The anatomy of a DQG certificate for BeCH₂ with Be–C at 2.7 Å, (8e, 10o)

The model geometry is Cs, with these bond lengths in Å: Be–C 1.58; each C–H 1.10. Angles: H1–C–H2 112°, H1–C–Be 119°. From there Be–C is set to 2.7 Å, the pieces moving rigidly. H is the Coulomb Hamiltonian of 8 electrons in the 10 natural orbitals of a ¹A′ CASSCF/cc-pVDZ solution, with 2 inner orbitals (2 a′) kept full. This finite model is defined by its integrals in double precision, and its lower bounds say nothing about the continuum.

Orbitals (Cs labels; main atomic weights; outer means beyond the valence shells):
1 (a′): σ(C–H); C 2s 46%, H 1s 43%
2 (a″): σ(C–H); C 2p 54%, H 1s 45%
3 (a′): σ(Be–C); C 2p 45%, Be 2s 35%
4 (a′): mixed; Be 2s 45%, C 2p 38%
5 (a′): mixed; C 2p 56%, Be 2p 31%
6 (a′): σ*(Be–C); Be 2p 56%, C 2p 29%
7 (a″): σ*(C–H); H 1s 54%, C 2p 43%
8 (a′): σ*(C–H); H 1s 53%, C 2s 24%
9 (a′): outer C p
10 (a″): outer

The determinant Φ with occupations |2222000000⟩ lies at −53.4094 hartree. E is H's lowest singlet eigenvalue, in millihartree (mEh) from there, and −E will be called the correlation energy. Which spin and symmetry blocks of the D, Q and G conditions carry the lower bound, and which squares hold its slack?

Energy bounds are rounded outwards (lower ones down, upper ones up). The gaps and percentages that follow come from the printed numbers, except the channels' shares in Φ and Ψ, which are rounded to add up to 100%.

⟨H⟩ is linear in the one- and two-electron density matrices (the moments), so its minimum under conditions that every state obeys is a lower bound, here certified in interval arithmetic. The minimizing moments are called the optimum. With annihilators a, occupations n = a†a and their total N, ⟨B†B⟩ ≥ 0 for any linear combination B of monomials aa (D), a†a† (Q) or a†a (G). The moments are spin-invariant, and obey the sum rules ⟨X(N − 8)⟩ = ⟨XS_z⟩ = 0 for X = 1 or a†a. So the 8 electrons form 10 singlet and 18 triplet pairs, and the 12 holes 21 and 45. The singlet operators are P(p,q) = (a_p↑a_q↓ + a_q↑a_p↓)/√2, P(p,p) = a_p↑a_p↓ and C(p,q) = (a†_p↑a_q↑ + a†_p↓a_q↓)/√2, and the triplets are represented by R(p,q) = a_p↑a_q↑ and M(p,q) = a†_p↑a_q↓. Each condition thus splits into a singlet and a triplet channel, which are matrices with a row for each operator.

Full CI (7,028 ¹A′ functions) gives a state Ψ with the leading weights |2222000000⟩ 0.702, |2220200000⟩ 0.219, |2202020000⟩ 0.015, |2211110000⟩ 0.012, |2200220000⟩ 0.0041, |1122001100⟩ 0.0039 and occupations 1.978, 1.971, 1.921, 1.501, 0.493, 0.074, 0.024, 0.023, 0.010, 0.006. Ψ proves E ≤ −155.6 and is numerically exact, so a lower bound's gap to that is its own slack. DQG gives E ≥ −186.3 in 2.4 s, a gap of 30.7 mEh, or 20% of the correlation energy.

The multipliers found write H − L = Σ w B†B, with L the bound and w ≥ 0 in mEh, up to the sum rules and the spin average. So in Φ the squares add up to −L = 186.3 mEh. These are the largest, with the leading terms of each normalized B (all such details are uncertified).
block | terms of B that annihilate Φ | its other terms | w | ⟨B†B⟩ in Φ | product
G singlet A′ | 0.44 C(1,8) + 0.42 C(2,7) + 0.29 C(4,9) + … | 0.15 C(5,4) − 0.13 C(4,4) + 0.13 C(1,1) − 0.11 C(6,3) + 0.09 C(7,2) + … | 1246 | 0.057 | 71.0
Q singlet A′ | 0.57 P†(4,4) − 0.47 P†(4,5) − 0.39 P†(3,4) + … | 0.31 P†(5,5) + 0.05 P†(6,6) + … | 127 | 0.10 | 12.7
Q singlet A′ | 0.79 P†(1,1) + 0.47 P†(2,2) + 0.19 P†(3,3) + … | 0.10 P†(5,5) + 0.08 P†(5,6) + 0.07 P†(7,7) + 0.06 P†(8,8) + 0.06 P†(6,6) + … | 308 | 0.033 | 10.2
G singlet A′ | 0.45 C(2,7) − 0.31 C(8,8) + 0.29 C(6,6) + … | 0.27 C(3,3) − 0.24 C(1,1) − 0.23 C(2,2) + 0.20 C(4,4) − 0.07 C(5,4) + … | 731 | 0.012 | 8.77
That is 55% of the sum.

In Ψ they add up to the gap, and the bound would be exact if every B annihilated Ψ. These are the largest there.
block | terms of B that annihilate Φ | its other terms | w | ⟨B†B⟩ in Ψ | product
G singlet A′ | 0.34 C(1,5) + 0.34 C(1,6) + 0.32 C(4,9) + … | 0.14 C(4,4) − 0.08 C(3,3) + 0.06 C(5,1) + 0.05 C(6,1) + 0.05 C(6,3) + … | 323 | 0.0057 | 1.84
G singlet A′ | 0.45 C(2,7) − 0.31 C(8,8) + 0.29 C(6,6) + … | 0.27 C(3,3) − 0.24 C(1,1) − 0.23 C(2,2) + 0.20 C(4,4) − 0.07 C(5,4) + … | 731 | 0.0023 | 1.68
G singlet A′ | 0.44 C(1,8) + 0.42 C(2,7) + 0.29 C(4,9) + … | 0.15 C(5,4) − 0.13 C(4,4) + 0.13 C(1,1) − 0.11 C(6,3) + 0.09 C(7,2) + … | 1246 | 0.0013 | 1.62
G singlet A″ | 0.45 C(2,8) − 0.43 C(1,2) − 0.34 C(8,7) + … | 0.05 C(8,2) + 0.03 C(10,3) − 0.03 C(7,4) − 0.03 C(7,3) − 0.02 C(10,1) + … | 853 | 0.0019 | 1.62
That is 22% of the sum.

Each channel's share of those two sums, over all its squares before rounding, and the bound without it:
channel | rows | in Φ | in Ψ | E ≥ without it | factor on the gap
D singlet | 55 | 14% | 14% | −198.5 | ×1.40
D triplet | 45 | < 1% | 9% | −192.0 | ×1.19
Q singlet | 55 | 15% | 9% | −196.3 | ×1.33
Q triplet | 45 | < 1% | < 1% | −186.3 | ×1.00
G singlet | 100 | 60% | 47% | −922 | ×25.0
G triplet | 100 | 11% | 21% | −198.6 | ×1.40

Without the G singlet, the optimum violates G, for example on orbitals 3 [σ(Be–C)], 4, 5 [mixed] and 6 [σ*(Be–C)]. Take B₁ = a†₄↑a₅↑, B₂ = a†₅↓a₄↓ and B₃ = a†₃↑a₆↑.
rounded mean of | Ψ | optimum
B₁†B₁ = (1−n₄↑)n₅↑ = n₅↑ − n₄↑n₅↑ | 0.238 | 0.416
B₂†B₂ = n₄↓(1−n₅↓) = n₄↓ − n₄↓n₅↓ | 0.742 | 0.378
B₃†B₃ = (1−n₃↑)n₆↑ = n₆↑ − n₃↑n₆↑ | 0.029 | 0.276
B₁†B₂ = a†₅↑a₄↑a†₅↓a₄↓ = a†₅↑a†₅↓a₄↓a₄↑ | −0.409 | −0.263
B₁†B₃ = a†₅↑a₄↑a†₃↑a₆↑ = −a†₃↑a†₅↑a₆↑a₄↑ | −0.001 | 0.175
B₂†B₃ = a†₄↓a₅↓a†₃↑a₆↑ = −a†₃↑a†₄↓a₆↑a₅↓ | 0.001 | 0.157
For B = B₁ + B₂ − B₃, the last column gives ⟨B†B⟩ = 0.416 + 0.378 + 0.276 − 2×0.263 − 2×0.175 − 2×0.157 = −0.120, against 0.191 in Ψ.

Without the G triplet, the optimum violates G, for example on orbitals 1, 2 [σ(C–H)]. Take B₁ = a†₂↑a₁↓ and B₂ = a†₁↑a₂↓.
rounded mean of | Ψ | optimum
B₁†B₁ = n₁↓(1−n₂↑) = n₁↓ − n₁↓n₂↑ | 0.011 | 0.003
B₂†B₂ = (1−n₁↑)n₂↓ = n₂↓ − n₁↑n₂↓ | 0.008 | 0.001
B₁†B₂ = a†₁↓a₂↑a†₁↑a₂↓ = −a†₁↑a†₁↓a₂↓a₂↑ | −0.004 | −0.006
In the last column the cross term's size exceeds the Cauchy–Schwarz limit √(0.003×0.001) = 0.002. For B = B₁ + B₂, ⟨B†B⟩ = 0.003 + 0.001 − 2×0.006 = −0.008, against 0.011 in Ψ.

Without the D singlet, the optimum violates D, for example on orbitals 4, 5 [mixed] and 6 [σ*(Be–C)]. Take B₁ = a₄↓a₄↑, B₂ = a₅↓a₅↑ and B₃ = a₆↓a₆↑.
rounded mean of | Ψ | optimum
B₁†B₁ = n₄↑n₄↓ | 0.737 | 0.700
B₂†B₂ = n₅↑n₅↓ | 0.235 | 0.254
B₃†B₃ = n₆↑n₆↓ | 0.024 | 0.033
B₁†B₂ = a†₄↑a†₄↓a₅↓a₅↑ | −0.409 | −0.409
B₁†B₃ = a†₄↑a†₄↓a₆↓a₆↑ | 0.021 | −0.039
B₂†B₃ = a†₅↑a†₅↓a₆↓a₆↑ | −0.014 | −0.049
For B = B₁ + 2B₂ + 2B₃, the last column gives ⟨B†B⟩ = 0.700 + 4×0.254 + 4×0.033 − 4×0.409 − 4×0.039 − 8×0.049 = −0.336, against 0.109 in Ψ.

Without the Q singlet, the optimum violates Q, for example on orbitals 3 [σ(Be–C)] and 4, 5 [mixed]. Take B₁ = a†₅↑a†₅↓, B₂ = a†₄↑a†₄↓ and B₃ = a†₃↑a†₃↓.
rounded mean of | Ψ | optimum
B₁†B₁ = (1−n₅↑)(1−n₅↓) = 1 − n₅↑ − n₅↓ + n₅↑n₅↓ | 0.742 | 0.688
B₂†B₂ = (1−n₄↑)(1−n₄↓) = 1 − n₄↑ − n₄↓ + n₄↑n₄↓ | 0.236 | 0.244
B₃†B₃ = (1−n₃↑)(1−n₃↓) = 1 − n₃↑ − n₃↓ + n₃↑n₃↓ | 0.026 | 0.045
B₁†B₂ = a₅↓a₅↑a†₄↑a†₄↓ = a†₄↑a†₄↓a₅↓a₅↑ | −0.409 | −0.392
B₁†B₃ = a₅↓a₅↑a†₃↑a†₃↓ = a†₃↑a†₃↓a₅↓a₅↑ | 0.020 | −0.073
B₂†B₃ = a₄↓a₄↑a†₃↑a†₃↓ = a†₃↑a†₃↓a₄↓a₄↑ | −0.013 | −0.071
For B = B₁ + 2B₂ + 2B₃, the last column gives ⟨B†B⟩ = 0.688 + 4×0.244 + 4×0.045 − 4×0.392 − 4×0.073 − 8×0.071 = −0.584, against 0.130 in Ψ.

Without the D triplet, the optimum violates D, for example on orbitals 2 [σ(C–H)] and 7 [σ*(C–H)]. For B = a₇↑a₂↑, B†B = n₂↑n₇↑ has the mean 0.003 in Ψ, but −0.002 in that optimum.

Dropping a single symmetry block of G gives these lower bounds, and factors on the gap.
symmetry | rows | singlet | triplet
A′ | 58 | −891 (×24.0) | −197.2 (×1.36)
A″ | 42 | −208.5 (×1.72) | −187.7 (×1.05)